Spin conditions in density-matrix bounds: HBeO with Be–O at 1.8 Å, (7e, 8o)

The model geometry is linear, with these bond lengths in Å: Be–O 1.49; Be–H 1.33. From there Be–O is set to 1.8 Å, the pieces moving rigidly. H is the Coulomb Hamiltonian of 7 electrons in the 8 natural orbitals of a ²B₁ CASSCF/cc-pVDZ solution, with 3 inner orbitals (3 a₁) kept full. This finite model is defined by its integrals in double precision, and its lower bounds say nothing about the continuum.

Orbitals (C2v labels; main atomic weights; outer means beyond the valence shells):
1 (a₁): σ(Be–H); H 1s 65%, Be 2s 28%
2 (b₂): O 2pπ
3 (a₁): σ(Be–O); O 2p 78%
4 (b₁): O 2pπ
5 (a₁): σ*(Be–O, Be–H); Be 2s 46%, Be 2p 11%, non-valence 20%
6 (b₂): partly outer O pπ
7 (a₁): σ*(Be–H); Be 2p 59%, H 1s 20%
8 (b₁): outer O pπ

The determinant Φ with occupations |22210000⟩ and unpaired spins up lies at −90.0322 hartree. E is H's lowest doublet eigenvalue, in millihartree (mEh) from there, and −E will be called the correlation energy. How much does each way of imposing the spin tighten the lower bound, and can the bounds order the doublet and the quartet of this H?

Energy bounds are rounded outwards (lower ones down, upper ones up). The gaps and percentages that follow come from the printed numbers.

⟨H⟩ is linear in the one- and two-electron density matrices (the moments), so its minimum under conditions that every state obeys is a lower bound, here certified in interval arithmetic. The minimizing moments are called the optimum. With annihilators a, occupations n = a†a and their total N, ⟨B†B⟩ ≥ 0 for any linear combination B of monomials aa (D), a†a† (Q) or a†a (G). For aaa (T1) or a†aa (T2), the three-electron terms cancel in ⟨B†B + BB†⟩ ≥ 0. T2′ is ⟨B†B + CC†⟩ ≥ 0, where C is of type a†aa and B adds single annihilators to it.

Full CI (588 ²B₁ functions) gives a state Ψ with the leading weights |22210000⟩ 0.955, |21111100⟩ 0.0087, |22012000⟩ 0.0077, |20210200⟩ 0.0050, |02210020⟩ 0.0047, |21200101⟩ 0.0038 and occupations 1.980, 1.974, 1.965, 0.992, 0.038, 0.026, 0.017, 0.009. Another doublet lies only about 2.8 mEh higher, so an optimum may resemble a mixture of states more than Ψ. Ψ proves E ≤ −89.943 and is numerically exact, so a lower bound's gap to that is its own slack. The lowest quartet (⁴B₁, led by |12211000⟩ 0.439, |12210010⟩ 0.394) is at most 383.815 and the lowest sextet (⁶B₁, led by |11211100⟩ 0.426, |11210110⟩ 0.300) is at most 1035.6.

With only ⟨X(N − 7)⟩ = 0, for X = 1 or a†a, every spin is admitted. ⟨X(S_z − 1/2)⟩ = 0 admits every S ≥ 1/2. ⟨S²⟩ = 3/4 can also be put on spin-averaged moments. One can also fix ⟨S²⟩ together with any S_z of the doublet. In the top component, S_z = 1/2, which is Ψ's and has 4 ↑ and 3 ↓ electrons, ⟨S₋S₊⟩ = 3/4 − 1/2×3/2 = 0, so ⟨XS₊⟩ = 0 as well.

Lower bounds on E, with gaps over the correlation energy (– was not run):
imposed | moments | DQG | DQG+T1 | DQG+T1+T2′ | seconds | ⟨S²⟩ at DQG
no spin | 352 | −105.54 (17%) | −102.62 (14%) | −90.581 (0.71%) | 0.1/0.3/1.6 | 0.72
S², averaged | 352 | −105.54 (17%) | −102.39 (14%) | −90.455 (0.57%) | 0.09/0.2/1.5 | 0.75
S_z = 1/2 alone | 876 | −99.32 (10%) | −93.73 (4.2%) | – | 0.5/0.9 | 0.77
S², S_z = 1/2, S₊ | 876 | −98.30 (9.3%) | −93.42 (3.9%) | −90.207 (0.29%) | 0.5/0.9/7.5 | 0.75

The top component closes 46% of the averaged DQG gap.

With S_z = 1/2 alone, the DQG optimum breaks ⟨XS₊⟩ = 0 for X = a†₄↓a₄↑.
term of XS₊ | Ψ | that optimum
a†₁↑a†₄↓a₄↑a₁↓ | 0.000 | −0.001
a†₂↑a†₄↓a₄↑a₂↓ | 0.000 | 0.007
a†₃↑a†₄↓a₄↑a₃↓ | −0.001 | −0.001
n₄↓ − n₄↑n₄↓ | 0.001 | 0.012
a†₄↓a†₅↑a₅↓a₄↑ | 0.000 | 0.000
a†₄↓a†₆↑a₆↓a₄↑ | 0.000 | 0.000
a†₄↓a†₇↑a₇↓a₄↑ | 0.000 | 0.000
a†₄↓a†₈↑a₈↓a₄↑ | 0.000 | −0.003
sum | 0.000 | 0.014

Even in the top component, the DQG optimum violates T1, for example on orbitals 2 [O 2pπ], 3 [σ(Be–O)] and 4 [O 2pπ]. For B = a₄↓a₃↓a₂↓ (braces are anticommutators), {B†, B} = n₂↓n₃↓n₄↓ + (1−n₂↓)(1−n₃↓)(1−n₄↓) = 1 − n₂↓ − n₃↓ − n₄↓ + n₂↓n₃↓ + n₂↓n₄↓ + n₃↓n₄↓ has the mean 0.002 in Ψ, but −0.005 in that optimum. Alone, this inequality gives E ≥ −98.02, closing 3.4% of the gap.

There too, the DQG optimum violates T2, for example on orbitals 2, 4 [O 2pπ] and 5 [σ*(Be–O, Be–H)]. For B = a†₅↑a₄↓a₂↓, {B†, B} = n₂↓n₄↓(1−n₅↑) + (1−n₂↓)(1−n₄↓)n₅↑ = n₅↑ + n₂↓n₄↓ − n₂↓n₅↑ − n₄↓n₅↑ has the mean 0.004 in Ψ, but −0.004 in that optimum. Alone, this inequality gives E ≥ −98.20, closing 1.2% of the gap.

With averaged moments, the DQG optimum violates T1, for example on orbitals 1 [σ(Be–H)], 5 [σ*(Be–O, Be–H)] and 7 [σ*(Be–H)]. For B = a₇↑a₅↑a₁↓, {B†, B} = n₁↓n₅↑n₇↑ + (1−n₁↓)(1−n₅↑)(1−n₇↑) = 1 − n₁↓ − n₅↑ − n₇↑ + n₁↓n₅↑ + n₁↓n₇↑ + n₅↑n₇↑ has the mean 0.0001 in the averaged Ψ, but −0.0019 in that optimum.

The quartet is bounded with averaged moments and ⟨S²⟩ = 15/4. With the top component's bounds and the two trial energies, that encloses its height above the doublet.
conditions | quartet ≥ | at least | at most
DQG | 215.2 | 215.2 − (−89.943) = 305.143 | 383.815 − (−98.30) = 482.115
DQG+T1 | 255.2 | 255.2 − (−89.943) = 345.143 | 383.815 − (−93.42) = 477.235
DQG+T1+T2′ | 260.0 | 260.0 − (−89.943) = 349.943 | 383.815 − (−90.207) = 474.022
DQG proves that the doublet is the lower of the two in these orbitals, and the last rung pins the splitting to a width of 124.079, or 26% of the trial energies' difference.